Density-matrix conditions for a square antiprism in the Hubbard model

The eight sites have one orbital each, and the 16 bonds are 1–2–…–8, 1–3, 1–7, 1–8, 2–4, 2–8, 3–5, 4–6, 5–7 and 6–8. The Hamiltonian is H = −t Σ hᵢⱼ + U Σ nᵢ↑nᵢ↓, where hᵢⱼ = Σσ (c†ᵢσ cⱼσ + h.c.) hops along a bond. Here t = 1 and U = 4, so energies are in units of t.

We bound E₀, the lowest energy of this finite lattice model with seven electrons and any spin, by minimizing ⟨H⟩ under conditions that every two-electron density matrix obeys. The dual solutions are verified in interval arithmetic.

Bounds are rounded outwards (lower ones down, upper ones up). Gaps, gains and their percentages come from the printed numbers.

The one-electron levels are −4, −1.414 (twice), 0, 1.414 (twice) and 2 (twice), so seven free electrons leave an open shell, with one in the orbital at 0. The best determinant found gives E₀ ≤ −7.656 and a Lanczos vector of spin 1/2 over 3920 determinants gives E₀ ≤ −8.912, a correlation energy of 1.256.

Averaged over spin rotations and the 16 permutations of the sites that preserve H, the one- and two-electron density matrices have 100 distinct entries, which fix ⟨H⟩ and are tied by ⟨Σnᵢ⟩ = 7 and ⟨c†c(Σnᵢ − 7)⟩ = 0. Condition D asks for ⟨A†A⟩ ≥ 0 for every combination A of products cc, which gives blocks of 36 singlet and 28 triplet pairs. Alone, it lets all 21 electron pairs take the ground state of two electrons with the one-body terms divided by 6. That energy is at least −1.2054 for a singlet and −0.9024 for a triplet, so E₀ ≥ 21×(−1.2054) = −25.3134. This puts 6.40 electrons in one orbital.

Q does the same for c†c†, and G for c†c less a constant, with 64 charge and 64 spin operators. T1 and T2 ask for ⟨A†A + AA†⟩ ≥ 0 with A made of ccc or of c†cc, in which three-electron terms cancel; T2 has 512 spin-½ and 224 spin-3/2 operators. Symmetry splits the blocks further.

conditions | largest block | seconds | E₀ ≥ | gap/correlation energy
DQ | 12 | 0.08 | −11.077 | 172%
DG | 16 | 0.1 | −9.721 | 64%
DQG | 16 | 0.2 | −9.672 | 61%
DQG + T1 | 42 | 0.5 | −9.277 | 29%
DQG + T2 terms within a bond | 26 | 0.2 | −9.542 | 50%
DQG + T2 terms on any two sites | 44 | 0.3 | −9.420 | 40%
DQG + T1 + T2 | 128 | 2.8 | −9.137 | 18%
DQG at Sᶻ = ½, without the spin average | 32 | 0.5 | −9.451 | 43%

The optima found violate the missing conditions by these lowest eigenvalues, for A with a unit vector of coefficients over distinct products of spin orbitals.

optimum | Q (singlet, triplet) | G (charge, spin) | T1 (spin ½, 3/2) | T2 (spin ½, 3/2)
D | −2.3, −2.3 | −2.0, −16 | −2.4, −2.4 | −16, −16
DQ | imposed | −0.19, −0.34 | −0.11, −0.054 | −0.37, −0.37
DG | −0.025, −0.0052 | imposed | −0.079, −0.025 | −0.11, −0.053
DQG | imposed | imposed | −0.064, −0.019 | −0.091, −0.046
DQG + T1 | imposed | imposed | imposed | −0.014, −0.013

A most violated T2 operator at the DQG optimum has 0.1%, 44.2% and 55.7% of its weight on one, two and three sites. Of the 0.535 that T1 and T2 gain together, T1 alone brings 74% and T2 within bonds 24%. Taking one block out of DQG lowers its unrounded bound by 0.311 for G's spin block, 0.170 for D's singlets, 0.068 for G's charge block, 0.047 for Q's singlets and 0.005 for D's triplets, and by under 0.001 for Q's triplets. Some of the uncertified optimal moments compare with the symmetry-averaged trial state's as follows.

moment | DQ | DQG | all five | trial state
⟨n₁↑n₁↓⟩ | 0.036 | 0.074 | 0.094 | 0.109
⟨h₁₂⟩ | 0.885 | 0.839 | 0.839 | 0.860
⟨h₁₃⟩ | 0.642 | 0.667 | 0.681 | 0.688
⟨S₁·S₂⟩ | −0.300 | −0.142 | −0.132 | −0.121
⟨S₁·S₃⟩ | −0.142 | −0.083 | −0.077 | −0.063
natural occupation 3 | 1.892 | 1.827 | 1.830 | 1.865
natural occupation 4 | 0.885 | 0.972 | 0.990 | 0.989
natural occupation 5 | 0.108 | 0.120 | 0.117 | 0.096

As the electron number N varies, the first three rungs give these lower bounds.

N | best determinant | trial spin | E₀ ≤ | DQ | DG | DQG | last gap/correlation energy
3 | −8.436 | 1/2 | −8.709 | −9.002 | −8.789 | −8.789 | 29%
4 | −9.328 | 1 | −9.720 | −10.224 | −9.868 | −9.844 | 32%
5 | −9.328 | 1/2 | −10.142 | −11.148 | −10.514 | −10.417 | 34%
6 | −9.204 | 0 | −10.428 | −11.843 | −10.684 | −10.642 | 17%
7 | −7.656 | 1/2 | −8.912 | −11.077 | −9.721 | −9.672 | 61%
8 | −5.660 | 0 | −7.123 | −9.384 | −7.971 | −7.890 | 52%
9 | −2.763 | 1/2 | −3.920 | −5.889 | −5.060 | −4.641 | 62%